Whole electrons as constraints: Be₂⁺ as its bond stretches, (3e, 8o)

The bond length is set to r = 2.25, 4.5, 5.6 and 7.2 Å. At each point H is the Coulomb Hamiltonian of 3 electrons in the 8 active orbitals of a ²B₁u CASSCF/cc-pVTZ solution, with 2 inner orbitals (1 ag, 1 b₁u) kept full. This finite model is defined by its integrals in double precision, and its lower bounds say nothing about the continuum.

The active orbitals are rotated to diagonalize their Löwdin population on one side of the bond, A (Be1), assigned to A if that exceeds ½, and made natural within each side. At 7.2 Å, A has orbitals 1, 2, 3 and 4 of these (D2h labels; each is a mixture of the two symmetries shown):
1 (ag/b₁u): Be1 2sσ
2 (ag/b₁u): Be1 2pσ
3 (b₂g/b₃u): Be1 2pπ
4 (b₃g/b₂u): Be1 2pπ
5 (ag/b₁u): Be2 2sσ
6 (ag/b₁u): Be2 2pσ
7 (b₂g/b₃u): Be2 2pπ
8 (b₃g/b₂u): Be2 2pπ

E(r) is H's lowest doublet eigenvalue, in millihartree (mEh) from −28.962 hartree, and the stretching energy is E(7.2 Å) − E(2.25 Å). Do the density-matrix lower bounds share out fractions of an electron, and what does it buy to forbid that?

Energy bounds are rounded outwards (lower ones down, upper ones up). The gaps and percentages that follow come from the printed numbers, and are rounded up where marked ≤.

⟨H⟩ is linear in the one- and two-electron density matrices (the moments), so its minimum under conditions that every state obeys is a lower bound, here certified in interval arithmetic. The minimizing moments are called the optimum. With annihilators a, occupations n = a†a and their total N, ⟨B†B⟩ ≥ 0 for any linear combination B of monomials aa (D), a†a† (Q) or a†a (G). For aaa (T1) or a†aa (T2), the three-electron terms cancel in ⟨B†B + BB†⟩ ≥ 0. With S_z = S = 1/2, the sum rules are ⟨X(N↑ − 2)⟩ = ⟨X(N↓ − 1)⟩ = ⟨XS₊⟩ = 0 for X = 1 or a†a.

A count K, meaning a sum of occupations with integer coefficients, has integer eigenvalues, so ⟨(K − j)(K − j − 1)⟩ ≥ 0 for every whole j. This cut is linear in the moments. It says that if ⟨K⟩ has the fractional part f, then K's variance is at least f(1 − f), where G only asks for 0.

Full CI gives a numerically exact trial state Ψ, and a stretching energy of 73.687 mEh. Each lower bound below is followed by its gap to the trial energy, as a share of that. N_A counts the active electrons on A, and is listed by its mean and variance (rounded and uncertified). A ! marks a variance that no state could have.
r | E ≤ | N_A in Ψ | E ≥ by DQG | its N_A | E ≥ by DQG+T1+T2 | its N_A
2.25 Å | −0.173 | 1.500, 0.429 | −0.836 (0.90%) | 1.500, 0.424 | −0.174 (≤ 0.0014%) | 1.500, 0.429
4.5 Å | 60.757 | 1.500, 0.251 | 59.727 (1.4%) | 1.500, 0.221 ! | 60.756 (≤ 0.0014%) | 1.500, 0.251
5.6 Å | 70.309 | 1.500, 0.250 | 65.80 (6.1%) | 1.500, 0.113 ! | 70.308 (≤ 0.0014%) | 1.500, 0.250
7.2 Å | 73.514 | 1.500, 0.250 | 63.68 (13%) | 1.500, 0.083 ! | 73.512 (≤ 0.0028%) | 1.500, 0.250
So at 7.2 Å, DQG shares the charge between the sides as no state or mixture of states could.

At 7.2 Å, Ψ has the leading weights |20001000⟩ 0.448, |10002000⟩ 0.448, |00201000⟩ 0.017, |00021000⟩ 0.017 (digits are occupations), and the mean occupations 1.40, 0.04, 0.03, 0.03, 1.40, 0.04, 0.03, 0.03. The DQG optimum has 1.31, 0.03, 0.08, 0.08, 1.31, 0.03, 0.08, 0.08. A search over coefficients 0 and ±1 now adds, one at a time, cuts that are violated by over 0.001 (n with no arrow counts both spins). Each line describes the optimum under the cuts above it, only the first few are shown, and a sum marked ≈ was taken before rounding.

From DQG, where E ≥ 63.68:
K = N_A = n₁ + n₂ + n₃ + n₄ has the mean 1.314 + 0.035 + 0.076 + 0.076 ≈ 1.500 and, from its terms' variances and covariances, the variance 0.292 + 0.059 + 0.095 + 0.095 + 2(−0.044 − 0.087 − 0.087 − 0.003 − 0.003 − 0.006) ≈ 0.083, below 0.500×0.500 = 0.250 (in Ψ, 1.500 and 0.250). Imposing ⟨(K − 1)(K − 2)⟩ ≥ 0 gives E ≥ 73.502, with 99.9% of the gap closed.

At 4.5 Å, the orbitals are 1 [Be1 2sσ, ag/b₁u], 2 [Be1 2pσ, ag/b₁u], 3 [Be1 2pπ, b₂g/b₃u], 4 [Be1 2pπ, b₃g/b₂u], 5 [Be2 2sσ, ag/b₁u], 6 [Be2 2pσ, ag/b₁u], 7 [Be2 2pπ, b₂g/b₃u] and 8 [Be2 2pπ, b₃g/b₂u], with the first 4 on A. Ψ has the leading weights |20001000⟩ 0.426, |10002000⟩ 0.426, |11001000⟩ 0.022, |10001100⟩ 0.022, and the mean occupations 1.38, 0.06, 0.03, 0.03, 1.38, 0.06, 0.03, 0.03. The DQG optimum has 1.37, 0.07, 0.03, 0.03, 1.37, 0.07, 0.03, 0.03.

From DQG, where E ≥ 59.727:
K = N_A = n₁ + n₂ + n₃ + n₄ has the mean 1.366 + 0.071 + 0.031 + 0.031 ≈ 1.500 and, from its terms' variances and covariances, the variance 0.333 + 0.099 + 0.058 + 0.058 + 2(−0.073 − 0.042 − 0.042 − 0.002 − 0.002 − 0.001) ≈ 0.221, below 0.500×0.500 = 0.250 (in Ψ, 1.500 and 0.251). Imposing ⟨(K − 1)(K − 2)⟩ ≥ 0 gives E ≥ 60.506, with 76% of the gap closed.

The lower bounds after a few rounds of such cuts, with the share of each gap that the cut for N_A alone closes, and that all of them close (– if the search found none violated by over 0.001, or there was no gap):
r | DQG and cuts | N_A alone | all cuts | DQG+T1+T2 and cuts | N_A alone | all cuts
2.25 Å | −0.836 (0.90%) | – | – | −0.174 (≤ 0.0014%) | – | –
4.5 Å | 60.506 (0.34%) | 76% (E ≥ 60.506) | 76% | 60.756 (≤ 0.0014%) | – | –
5.6 Å | 70.284 (0.034%) | 99.4% (E ≥ 70.284) | 99.4% | 70.308 (≤ 0.0014%) | – | –
7.2 Å | 73.502 (0.016%) | 99.9% (E ≥ 73.502) | 99.9% | 73.512 (≤ 0.0028%) | – | –

At 7.2 Å, DQG with cuts (1.2 s, the whole search included) is still looser than DQG+T1+T2 without (12 s). In this orbital space the stretching energy is at least 63.68 − (−0.173) = 63.853 mEh by DQG, and at least 73.512 − (−0.173) = 73.685 by DQG+T1+T2.